Frustrating spins 1/2 on a polyhedron of 10 triangles and 1 quadrilateral

All 8 sites have spin s = 1/2. H = Σ J Sᵢ·Sⱼ over 17 bonds:
J = 1 on 1–2, 1–4, 2–3, 2–5, 2–7, 3–4, 4–5, 4–7, 4–8, 5–6, 6–7, 6–8
J = x on 1–5, 3–7, 5–7, 5–8, 7–8
As x rises from 0, bound the first point x* at which the ground state's total spin changes.

Bounds are rounded outwards (lower ones down, upper ones up), and the intercepts and slopes of the states' lines are rounded up. Percentages come from the printed bounds.

Write H = A + xB. For x ≤ 0, Lieb–Mattis applies to the sublattices {1,3,5,7,8} and {2,4,6}, of spins 5×1/2 = 5/2 and 3×1/2 = 3/2, so S = 1. Let E be the lowest energy with S = 1, and F that of the other 4 sectors. Certified diagonalization (<0.1 s) gives, at x = 0:
S | multiplets | energy ≥ | slope ⟨B⟩ ≤
0 | 14 | −3.560 | 0.464
1 | 28 | −4.408 | 1.194
2 | 20 | −2.859 | 1.189
3 | 7 | −0.440 | 1.217
4 | 1 | 2.999 | 1.251

Split B into solvable pieces, with S(…) summing spins:
  0.5 S₅·S(1,7,8) ≥ −0.5×(1/2)×(3/2 + 1) = −0.625; likewise S₇·S(3,5,8)
  0.5 S₅·S(1,8) ≥ −0.5×(1/2)×(1 + 1) = −0.5; likewise S₇·S(3,8)
Pairs in several pieces get their full J: 2×0.5 = 1 on 1–5, 5–7, 5–8 (and pairs equivalent by symmetry). So B ≥ −2×0.625 − 2×0.5 = −2.25. By Weyl, F ≥ −3.56 − 2.25x while E's state at x = 0 gives E ≤ −4.407 + 1.194x, so x* ≥ 0.847/3.444 ≥ 0.245.

E and F are concave, so they lie above their chords and below their states' lines ⟨A⟩ + x⟨B⟩. The spin holds while one of E's lines is under F's chords, and has changed once one of F's lines is under E's chords. A coarse scan first finds the spin changed at x = 1, so start there.
x = 1: E ≥ −3.343 with line −3.492 + 0.151x, and F ≥ −3.825 (S = 0) with line −2.926 − 0.898x.
  −4.407 + 1.194x minus F's chord is −0.847 at 0 and 0.612 at 1, so x* ≥ 1×0.847/1.459 ≥ 0.58.
  −2.926 − 0.898x minus E's chord is 1.482 at 0 and −0.481 at 1, so x* ≤ 1×1.482/1.963 ≤ 0.76.
x = 0.7: E ≥ −3.593 with line −4.36 + 1.097x, and F ≥ −3.561 (S = 0) with line −2.966 − 0.848x.
  [0, 0.7] is safe: at worst, at 0.7, −3.592 < −3.561.
  −4.36 + 1.097x minus F's chord is −0.0311 at 0.7 and 0.562 at 1, so x* ≥ 0.7 + 0.3×0.0311/0.5931 ≥ 0.7157.
  −2.966 − 0.848x minus E's chord is 0.0334 at 0.7 and −0.471 at 1, so x* ≤ 0.7 + 0.3×0.0334/0.5044 ≤ 0.7199.
x = 0.722: E ≥ −3.5687 with line −4.3514 + 1.0842x, and F ≥ −3.5796 (S = 0) with line −2.9623 − 0.8547x.
  −4.3514 + 1.0842x minus F's chord is −0.03146 at 0.7 and 0.0109924 at 0.722, so x* ≥ 0.7 + 0.022×0.03146/0.0424524 ≥ 0.7163.
  −2.9623 − 0.8547x minus E's chord is 0.03241 at 0.7 and −0.0106934 at 0.722, so x* ≤ 0.7 + 0.022×0.03241/0.0431034 ≤ 0.7166.

So 0.7163 ≤ x* ≤ 0.7166. The width is 0.042% of the lower end, and Weyl's bound reached 34% of that end. To first order in x, S = 0 would cross at (−3.56 + 4.408)/(1.194 − 0.464) ≈ 1.16. Classical spins start to cant near 0.645. Further diagonalization finds a ground state with S = 0 at x = 0.718, 1, 1.5 and 2; S = 1 at x = 3, 5 and 10.